How many s, p, d, f and g electrons does No¹⁶⁺ have?

The nobelium ion No¹⁶⁺ has 86 electrons and a fixed nucleus, with H = Σᵢ(−½∇ᵢ² − 102/rᵢ) + W (continuum, nonrelativistic, atomic units), where W sums 1/rᵢⱼ over 3655 pairs. Let n count the electrons with orbital angular momentum l. Bound ⟨n⟩ in an exact ground state, of energy E.

Bounds are rounded outwards (lower ones down, upper ones up). The gap and percentages come from the printed numbers.

The Hartree–Fock determinant [Xe] 4f¹⁴ 5d¹⁰ 5f⁸ ⁷F gives E ≤ −32711. So for any number t, a lower bound L on H + tn gives, in the ground state, t⟨n⟩ ≥ L − E ≥ L + 32711. Smearing the 86 electrons to Gaussians of width s lowers their repulsion, and their difference from a screening charge (charges q shaped like exp(−r²/a²)) has a positive Coulomb energy. Dropping that square gives Onsager's inequality W ≥ Σᵢu(rᵢ) − D, with u(r) = maxₛ[Σq erf(r/√(a² + s²))/r − 1/(√(2π)s)] and D = ΣΣqq′/√(π(a² + a′²)). That leaves independent electrons, whose lowest levels we add up. At t = 0, (q, a) = (3.2, 0.019), (13.2, 0.068), (33.8, 0.2), (35.5, 0.55) gives D ≤ 11596.51 (the unrounded sum of self-energies near 215, 1022, 2279, 914 and cross terms near 675, 607, 233, 2383, 954, 2314). At a few radii, with one term for each Gaussian and the smeared electron's self-energy last, adding the terms as rounded:

r | best s | u(r) | screened charge 102 − ru
0.01 | 0.011 | 154 + 215 + 190 + 73 − 36 = 596 | 96.0
0.03 | 0.016 | 97 + 201 + 189 + 73 − 25 = 535 | 86.0
0.1 | 0.034 | 32.0 + 123.7 + 173.8 + 71.9 − 11.7 = 389.7 | 63.0
0.3 | 0.082 | 10.7 + 44.0 + 107.1 + 65.6 − 4.9 = 222.5 | 35.3
1 | 0.31 | 3.20 + 13.20 + 33.80 + 34.61 − 1.29 = 83.52 | 18.5

Lower bounds on the filled levels of −½∇² − 102/r + u are 1s² −4621.68, 2s² −834.74, 2p⁶ −813.09, 3s² −228.68, 3p⁶ −217.33, 3d¹⁰ −195.50, 4s² −70.48, 4p⁶ −64.92, 4d¹⁰ −54.32, 4f¹⁴ −39.43, 5s² −24.88, 5p⁶ −22.50, 5d¹⁰ −18.14, 5f⁸ −12.61, so E ≥ −21600.46 − 11596.51 ≥ −33197. That gap, 486 or 1.5% of the upper bound's size, gets divided by t, so t can't be small, while a large t distorts the atom.

The term tn shifts every level of one l by t, so t > 0 bounds the count from below and t < 0 from above. Each time the screening is refitted and the levels are refilled. An l that the determinant leaves empty is only lowered. The table has the best t of a round series, and, if that gives information, a smaller and a larger one.

l | t | L | count
s | 150 | −32156 | ≥ 3.7
s | 300 | −31416 | ≥ 4.3
s | 700 | −29816 | ≥ 4.1
s | −20 | −33501 | ≤ 39.5
s | −50 | −34347 | ≤ 32.8
s | −100 | −36278 | ≤ 35.7
p | 100 | −31588 | ≥ 11.2
p | 200 | −30388 | ≥ 11.6
p | 500 | −28437 | ≥ 8.5
p | −20 | −33835 | ≤ 56.2
p | −50 | −35128 | ≤ 48.4
p | −100 | −37796 | ≤ 50.9
d | 20 | −32735 | ≥ −1.2 (no information)
d | 50 | −32147 | ≥ 11.2
d | 100 | −31626 | ≥ 10.8
d | −20 | −33934 | ≤ 61.2
d | −50 | −35321 | ≤ 52.2
d | −100 | −38218 | ≤ 55.1
f | 20 | −32901 | ≥ −9.5 (no information)
f | 50 | −32622 | ≥ 1.7
f | 100 | −32622 | ≥ 0.8
f | −30 | −34168 | ≤ 48.6
f | −70 | −35848 | ≤ 44.9
f | −150 | −40350 | ≤ 51.0
g | −20 | −33403 | ≤ 34.6
g | −50 | −34208 | ≤ 30.0
g | −100 | −36362 | ≤ 36.6

With the p levels raised by 200, (q, a) = (2.9, 0.018), (11.6, 0.064), (32, 0.18), (38.7, 0.59) gives D ≤ 10983.19 and, per electron, the lower bounds 1s² −4634.94, 2s² −846.06, 2p⁶ −624.89, 3s² −238.17, 3d¹⁰ −205.32, 4s² −78.18, 4d¹⁰ −62.19, 4f¹⁴ −47.49, 5s² −28.63, 3p⁶ −26.95, 5d¹⁰ −21.57, 5f¹⁴ −15.63, 6s² −13.09, 6d⁴ −10.24, so H + tn ≥ −19404.62 − 10983.19 ≥ −30388. Compared with t = 0, the filling has 6 more in 5f, 2 more in 6s and 4 more in 6d, with 6 fewer in 4p and 6 fewer in 5p. Hence the p count is ≥ (−30388 + 32711)/200 ≥ 11.6.

With the d levels lowered by 50, (q, a) = (3.9, 0.021), (17.1, 0.08), (38, 0.25), (25.7, 1) gives D ≤ 10361.11 and, per electron, the lower bounds 1s² −4639.90, 2s² −853.56, 2p⁶ −831.69, 3d¹⁰ −264.49, 3s² −247.67, 3p⁶ −236.29, 4d¹⁰ −120.47, 4s² −86.36, 4p⁶ −80.85, 5d¹⁰ −78.65, 6d¹⁰ −63.54, 7d¹⁰ −57.69, 4f¹⁰ −56.30, so H + tn ≥ −24959.36 − 10361.11 ≥ −35321. Compared with t = 0, the filling has 10 more in 6d and 10 more in 7d, with 4 fewer in 4f, 2 fewer in 5s, 6 fewer in 5p and 8 fewer in 5f. Hence the d count is ≤ (−35321 + 32711)/(−50) ≤ 52.2.

With the g levels lowered by 50, (q, a) = (4.2, 0.022), (17.3, 0.082), (38.3, 0.27), (25.6, 0.95) gives D ≤ 10275.92 and, per electron, the lower bounds 1s² −4645.18, 2s² −858.60, 2p⁶ −836.67, 3s² −250.79, 3p⁶ −239.60, 3d¹⁰ −218.39, 4s² −86.20, 4p⁶ −80.76, 4d¹⁰ −70.61, 5g¹⁸ −64.49, 6g¹⁸ −57.21, 4f⁴ −56.93, so H + tn ≥ −23932.04 − 10275.92 ≥ −34208. Compared with t = 0, the filling has 18 more in 5g and 18 more in 6g, with 10 fewer in 4f, 2 fewer in 5s, 6 fewer in 5p, 10 fewer in 5d and 8 fewer in 5f. Hence the g count is ≤ (−34208 + 32711)/(−50) ≤ 30.0.

Taking the best rows, and that each count lies between 0 and 86:

l | determinant | certified
s | 2 + 2 + 2 + 2 + 2 | 4.3 to 32.8
p | 6 + 6 + 6 + 6 | 11.6 to 48.4
d | 10 + 10 + 10 | 11.2 to 52.2
f | 14 + 8 | 1.7 to 44.9
g | 0 | 0.0 to 30.0

The lower bounds account for 28.8 of the 86 electrons, or 33%. The table shows a positive mean count for s, p, d and f, and leaves that open for g.